Testing second-order perturbation theory for a linear rotor in an axial field

(a) A linear rotor has H = L² + V with V = 3 cos θ + cos²θ, in units of its rotational constant. E₀ is its lowest energy. Let C be the energy through second order in P = V. First order is too high and the second-order term is negative, which suggests E₀ ≥ C. Prove or refute this.
(b) As in (a), with V = 4 cos θ + cos²θ.

Bounds are rounded outwards (lower ones down, upper ones up), and in the proof C is rounded towards E₀. Gaps and percentages come from the rounded numbers as printed.

(a) The ground state has no node, so work among functions of θ alone. Here ∇²ψ = ψ″ + ψ′ cot θ, with weight sin θ. With c = cos θ ∈ [−1, 1], V = c² + 3c.

Without P = c² + 3c the state is φ = 1, at energy 0. Averaging over the normalized measure, ⟨cⁿ⁺²⟩/⟨cⁿ⟩ = (n + 1)/(n + 3) and odd moments vanish, so ⟨c²⟩ = 1/3 and ⟨c⁴⟩ = 1/5. Then the first order is ⟨c² + 3c⟩ = 1/3. The correction gφ solves −∇²g = −c² − 3c + 1/3, and matching powers gives g = −c²/6 − 3c/2. The second order is
  ⟨g(P − 1/3)⟩ = ⟨−c⁴/6 − 2c³ − 40c²/9 + c/2⟩ = −1/30 − 40/27 = −409/270
so C = 1/3 − 409/270 = −319/270 < −1.181.

For real W(θ), integrating ‖ψ′ + Wψ‖² by parts gives H = A†A + U, with A = d/dθ + W and U = V + div W − W², where div W = W′ + W cot θ. As A†A ≥ 0, E₀ ≥ inf U, and a number lies under U if the difference can be written with no negative term. With W = a sin θ, U = (a² + 1)c² + (2a + 3)c − a², and inf U is largest near a = −0.714. For W = −(2/3) sin θ,
  div W = −4c/3 and W² = 4/9 − 4c²/9
  U = 13c²/9 + 5c/3 − 4/9
  U + 67/72 = 13c²/9 + 5c/3 + 35/72 = (13/9)(c + 15/26)² + 5/936 ≥ 0
so E₀ ≥ −67/72 > −0.931. That exceeds C, so the claim is true here.

Upper bound. The mean energy of any trial state is at least E₀. Take ψ = 1 − c, so that ψ′ = sin θ. Averaging over the normalized measure, ⟨cⁿ⁺²⟩/⟨cⁿ⟩ = (n + 1)/(n + 3) and odd moments vanish, so ⟨c²⟩ = 1/3 and ⟨c⁴⟩ = 1/5. Then
  norm = ⟨c² − 2c + 1⟩ = 1/3 + 1 = 4/3
  kinetic = ⟨−c² + 1⟩ = −1/3 + 1 = 2/3
  potential = ⟨c⁴ + c³ − 5c² + 3c⟩ = 1/5 − 5/3 = −22/15
and E₀ ≤ (2/3 − 22/15)/(4/3) = −3/5 = −0.6.

A more flexible state does better. Take ψ = 1 − 7c/6 + c²/3, so that ψ′ = (7/6 − 2c/3) sin θ. With ⟨c⁶⟩ = 1/7 as well,
  norm = ⟨c⁴/9 − 7c³/9 + 73c²/36 − 7c/3 + 1⟩ = 1/45 + 73/108 + 1 = 917/540
  kinetic = ⟨−4c⁴/9 + 14c³/9 − 11c²/12 − 14c/9 + 49/36⟩ = −4/45 − 11/36 + 49/36 = 29/30
  potential = ⟨c⁶/9 − 4c⁵/9 − 11c⁴/36 + 15c³/4 − 6c² + 3c⟩ = 1/63 − 11/180 − 2 = −859/420
and E₀ ≤ (29/30 − 859/420)/(917/540) = −4077/6419 < −0.635.

So −0.931 ≤ E₀ ≤ −0.635, a gap of 22% of the zero-point energy (1.36). Numerically (uncertified) E₀ ≈ −0.6373. On the same scale the lower bound misses it by 22%, and the upper bounds −0.600 and −0.635 by 2.7% and 0.17%. C ≈ −1.1815 lies below the numerical E₀ by 40% of that scale.

(b) With c = cos θ ∈ [−1, 1], V = c² + 4c.

Without P = c² + 4c the state is φ = 1, at energy 0. Averaging over the normalized measure, ⟨cⁿ⁺²⟩/⟨cⁿ⟩ = (n + 1)/(n + 3) and odd moments vanish, so ⟨c²⟩ = 1/3 and ⟨c⁴⟩ = 1/5. Then the first order is ⟨c² + 4c⟩ = 1/3. The correction gφ solves −∇²g = −c² − 4c + 1/3, and matching powers gives g = −c²/6 − 2c. The second order is
  ⟨g(P − 1/3)⟩ = ⟨−c⁴/6 − 8c³/3 − 143c²/18 + 2c/3⟩ = −1/30 − 143/54 = −362/135
so C = 1/3 − 362/135 = −317/135 < −2.3481.

With W = a sin θ, U = (a² + 1)c² + (2a + 4)c − a², and inf U is largest near a = −0.913. For W = −sin θ,
  div W = −2c and W² = 1 − c²
  U = 2c² + 2c − 1
  U + 3/2 = 2c² + 2c + 1/2 = 2(c + 1/2)² ≥ 0
so E₀ ≥ −3/2 = −1.5. That exceeds C, so the claim is true here.

Upper bound. Take ψ = 1 − c, so that ψ′ = sin θ. Averaging over the normalized measure, ⟨cⁿ⁺²⟩/⟨cⁿ⟩ = (n + 1)/(n + 3) and odd moments vanish, so ⟨c²⟩ = 1/3 and ⟨c⁴⟩ = 1/5. Then
  norm = ⟨c² − 2c + 1⟩ = 1/3 + 1 = 4/3
  kinetic = ⟨−c² + 1⟩ = −1/3 + 1 = 2/3
  potential = ⟨c⁴ + 2c³ − 7c² + 4c⟩ = 1/5 − 7/3 = −32/15
and E₀ ≤ (2/3 − 32/15)/(4/3) = −11/10 = −1.1.

A more flexible state does better. Take ψ = 1 − 7c/5 + 3c²/5, so that ψ′ = (7/5 − 6c/5) sin θ. With ⟨c⁶⟩ = 1/7 as well,
  norm = ⟨9c⁴/25 − 42c³/25 + 79c²/25 − 14c/5 + 1⟩ = 9/125 + 79/75 + 1 = 797/375
  kinetic = ⟨−36c⁴/25 + 84c³/25 − 13c²/25 − 84c/25 + 49/25⟩ = −36/125 − 13/75 + 49/25 = 562/375
  potential = ⟨9c⁶/25 − 6c⁵/25 − 89c⁴/25 + 246c³/25 − 51c²/5 + 4c⟩ = 9/175 − 89/125 − 17/5 = −3553/875
and E₀ ≤ (562/375 − 3553/875)/(797/375) = −6725/5579 < −1.2054.

So −1.5000 ≤ E₀ ≤ −1.2054, a gap of 16% of the zero-point energy (1.79). Numerically (uncertified) E₀ ≈ −1.20669. On the same scale the lower bound misses it by 16%, and the upper bounds −1.1000 and −1.2054 by 6.0% and 0.072%. C ≈ −2.34815 lies below the numerical E₀ by 64% of that scale.